Stability against breakup of a biexciton with hole masses 2 and 1.5 and electron mass 1 in a plane

Four point charges move in a continuous plane, with H = Σ pᵢ²/2mᵢ + Σᵢ<ⱼ qᵢqⱼ/rᵢⱼ and ħ = 1. Particles 1 to 4 have charges +1, +1, −1, −1 and masses 2, 1.5, 1, 1. E is the bottom of the spectrum, at zero total momentum, with identical particles symmetric in space. Labels such as 13 name groups of particles. Is there a bound state, and by how much?

All bounds are rounded outwards (lower ones down, upper ones up), with T and the required −V rounded up. Percentages come from the printed numbers and, except the first trial function's, are rounded down.

By the HVZ theorem the continuum starts at the lowest breakup into two fragments. A trial energy proves binding only against lower bounds on those. A fragment with no attraction counts as 0, and a pair with attraction −g/r and ν = 1/mᵢ + 1/mⱼ has −2g²/ν. Triples are bounded below by a verified local energy (Barta) or by their pairs. Upper bounds come from Gaussians or from their own breakups. Rounded outwards:
13, 14: g = 1, ν = 1.5, energy [−1.33334, −1.33333]
23, 24: g = 1, ν = 5/3, energy −1.2
123, 124: [−1.45531, −1.44420], at least 8.3% below its pair 13
134: [−1.49610, −1.48616], at least 11% below its pair 13
234: [−1.35096, −1.33978], at least 11% below its pair 23

The breakups, up to symmetry, are:
fragments | their charges | energy
13 + 24 | 0, 0 | [−2.53334, −2.53333]
134 + 2 | −1, +1 | [−1.49610, −1.48616]
123 + 4 | +1, −1 | [−1.45531, −1.44420]
234 + 1 | −1, +1 | [−1.35096, −1.33978]
12 + 34 | +2, −2 | 0
The lowest is 13 + 24.

A first trial function is exp(−Σ aᵢⱼrᵢⱼ²), with a₁₃ = a₁₄ = 0.31, a₂₃ = a₂₄ = 0.24 and the rest zero. Its kinetic energy is Σaν ≈ (2 × 0.31 × 1.5 + 2 × 0.24 × 5/3) ≈ 1.730. Each ⟨1/r⟩ is √(2π/Ω), where Ω is the pair's resistance in a network of conductances aᵢⱼ: Ω₁₂ = 3.696, Ω₁₃ = Ω₁₄ = 2.522, Ω₂₃ = Ω₂₄ = 2.992, Ω₃₄ = 3.636. The potential energy is 1.304 − 2 × 1.578 − 2 × 1.449 + 1.315 ≈ −3.435. The total, about −1.705, is 33% short of −2.53334.

Sums of such Gaussians, symmetrized and with every aᵢⱼ locally optimized as a random search adds terms, under a growing cap on their widths, give in ball arithmetic the upper bounds U. Margins are relative, and rounded down.
Gaussians | U | margin below −2.53334 | seconds
1 | −2.039 | −19.6% | 0.02
3 | −2.509 | −0.961% | 0.06
8 | −2.717 | 7.24% | 0.2
20 | −2.77543 | 9.55% | 0.6
60 | −2.78800 | 10.0% | 1.7
200 | −2.78902 | 10.0% | 8.1

U first passes −2.53334 with eight Gaussians. The system is bound, by at least 0.255. A separate splitting of H into triples gives E ≥ −3.2879, so the binding energy is at most 0.755.

In the last trial state (⟨1/r⟩ is rounded so as to raise the energy, and ⟨r⟩ is uncertified):
pairs | qᵢqⱼ | ⟨1/r⟩ | ⟨r⟩ | ⟨r⟩ of the pair alone
12 | +1 | 1.1078 | 1.36 | –
13, 14 | −1 | 2.0270 | 1.04 | 0.750
23, 24 | −1 | 1.8627 | 1.10 | 0.833
34 | +1 | 1.0939 | 1.44 | –
Its potential energy is thus V ≤ −5.5777, and its kinetic energy is found to be T ≤ 1.0185/m₁ + 0.82408/m₂ + 0.86521/m₃ + 0.86521/m₄. For other masses the same state, best dilated, gives E ≤ −V²/(4T). That proves binding if it's below each breakup whose fragments don't have opposite charges, since a 1/r tail binds any that do. For example:
change | T | E ≤ | those breakups ≥ | verdict
m₁ × 0.8 | 2.9164 | −2.6668 | −2.4308 (13 + 24) | bound
m₁ × 1.25 | 2.6873 | −2.8942 | −2.6286 (13 + 24) | bound
m₂ × 0.8 | 2.9265 | −2.6576 | −2.4243 (13 + 24) | bound
m₂ × 1.25 | 2.6792 | −2.9029 | −2.6377 (13 + 24) | bound
m₃ × 0.8 | 3.0054 | −2.5879 | −2.3769 (14 + 23) | bound
m₃ × 1.25 | 2.6161 | −2.9730 | −2.7385 (13 + 24) | bound
m₃ and m₄ × 0.8 | 3.2217 | −2.4141 | −2.1864 (13 + 24) | bound
m₃ and m₄ × 1.25 | 2.4430 | −3.1836 | −2.9021 (13 + 24) | bound
At the original masses it's enough that −V ≥ 5.3163 > √(4 × 2.7891 × 2.53334). The repulsions add up to at most 2.202 and can only raise thresholds, so they could all be 11% stronger.